A local energy with a node for a Hulthén potential with exponential terms

(a) A particle in three dimensions has H = −∇² + V with V = −4/(e^r − 1) − 16e^(−r) (ħ²/2m = 1). E₀ < E₁ < … are its levels among s states. Bound the excited level E₁.
(b) As in (a), with V = −10/(e^r − 1) − 16e^(−r).

Bounds are rounded outwards (lower ones down, upper ones up). Gaps and percentages come from the rounded numbers as printed.

(a) On u = rψ, with u(0) = 0, H acts as −u″ + Vu. Put z = 1 − e^(−r) ∈ (0, 1), so that z′ = 1 − z and V = −4/z − 12 + 16z.

Let ξ = P exp(−∫W dr) have one node. States that vanish at ξ's node form a subspace of codimension one, on which Barta's argument works on each side, so E₁ ≥ inf U with U = Hξ/ξ = V + W′ − W² + (2WP′ − P″)/P. W is chosen to cancel the pole, and primes mean d/dr.

Take P = z − 9/20 and W = 14z/5 − 99/(125z). Then
  2WP′ − P″ = −198/(125z) + 323/125 + 23z/5 − 28z²/5 = (88/(25z) + 52/25 − 28z/5)(z − 9/20)
  V + W′ − W² = 2574/(15625z²) − 599/(125z) − 2978/625 + 66z/5 − 196z²/25
  U = 2574/(15625z²) − 159/(125z) − 1678/625 + 38z/5 − 196z²/25
  z²(U + 21/5) = 2574/15625 − 159z/125 + 947z²/625 + 38z³/5 − 196z⁴/25 = (z − 1/5)²[(1 − z)(422/125 + 196z/25) + 149/625] + (63/3125 − 3z/625) ≥ 0
so E₁ ≥ −21/5 = −4.2.

Upper bound. The eigenvalues of H on any two-dimensional subspace, its Ritz values, lie above E₀ and E₁ in turn. Take φ = z e^(−r) and the orthogonal χ = (z − 3/5)φ. Matrix elements are taken as (g, Hh) = ∫(g′h′ + Vgh). Averaging over the normalized φ², ⟨zⁿ⁺¹⟩/⟨zⁿ⟩ = (n + 3)/(n + 5), so ⟨1/z²⟩ = 6, ⟨1/z⟩ = 2, ⟨z⟩ = 3/5, ⟨z²⟩ = 2/5 and ⟨z³⟩ = 2/7. Then
  (φ, Hφ) = ⟨1/z² − 8/z − 8 + 16z⟩ = 6 − 16 − 8 + 48/5 = −42/5
  (φ, Hχ) = ⟨−3/(5z²) + 34/(5z) − 31/5 − 78z/5 + 16z²⟩ = −18/5 + 68/5 − 31/5 − 234/25 + 32/5 = 21/25
  (χ, Hχ) = ⟨9/(25z²) − 132/(25z) + 358/25 − 76z/25 − 111z²/5 + 16z³⟩ = 54/25 − 264/25 + 358/25 − 228/125 − 222/25 + 32/7 = −186/875
  ‖χ‖² = ⟨9/25 − 6z/5 + z²⟩ = 9/25 − 18/25 + 2/5 = 1/25
The Ritz values solve (E + 42/5)(E + 186/35) = 441/25, so E₀ ≤ −48/7 − √((54/35)² + 441/25) = −48/7 − 3√109/7 < −11.33 and E₁ ≤ −48/7 + √((54/35)² + 441/25) = 3√109/7 − 48/7 < −2.38.

So −4.20 ≤ E₁ ≤ −2.38, a gap of 21% of the spacing E₁ − E₀ (8.74). Numerically (uncertified) E₁ ≈ −2.656. On the same scale the lower bound misses it by 18%, and the upper by 3.2%.

(b) Put z = 1 − e^(−r) ∈ (0, 1), so that z′ = 1 − z and V = −10/z − 6 + 16z.

Take P = z − 1/4 and W = 7/2 − 1/z. Then
  2WP′ − P″ = −2/z + 10 − 8z = (8/z − 8)(z − 1/4)
  V + W′ − W² = −4/z − 73/4 + 16z
  U = 4/z − 105/4 + 16z
  z(U + 41/4) = 4 − 16z + 16z² = 16(z − 1/2)² ≥ 0
so E₁ ≥ −41/4 = −10.25.

Upper bound. Take φ = z e^(−2r) and the orthogonal χ = (z − 3/7)φ. Averaging over the normalized φ², ⟨zⁿ⁺¹⟩/⟨zⁿ⟩ = (n + 3)/(n + 7), so ⟨1/z²⟩ = 15, ⟨1/z⟩ = 3, ⟨z⟩ = 3/7, ⟨z²⟩ = 3/14 and ⟨z³⟩ = 5/42. Then
  (φ, Hφ) = ⟨1/z² − 16/z + 3 + 16z⟩ = 15 − 48 + 3 + 48/7 = −162/7
  (φ, Hχ) = ⟨−3/(7z²) + 62/(7z) − 149/7 − 6z/7 + 16z²⟩ = −45/7 + 186/7 − 149/7 − 18/49 + 24/7 = 94/49
  (χ, Hχ) = ⟨9/(49z²) − 228/(49z) + 1063/49 − 1382z/49 − 26z²/7 + 16z³⟩ = 135/49 − 684/49 + 1063/49 − 4146/343 − 39/49 + 40/21 = −503/1029
  ‖χ‖² = ⟨9/49 − 6z/7 + z²⟩ = 9/49 − 18/49 + 3/14 = 3/98
The Ritz values solve (E + 162/7)(E + 1006/63) = 17672/147, so E₀ ≤ −176/9 − √((226/63)² + 17672/147) = −176/9 − 14√55/9 < −31.09 and E₁ ≤ −176/9 + √((226/63)² + 17672/147) = 14√55/9 − 176/9 < −8.01.

So −10.25 ≤ E₁ ≤ −8.01, a gap of 9.3% of the spacing E₁ − E₀ (24.2). Numerically (uncertified) E₁ ≈ −8.181. On the same scale the lower bound misses it by 8.5%, and the upper by 0.71%.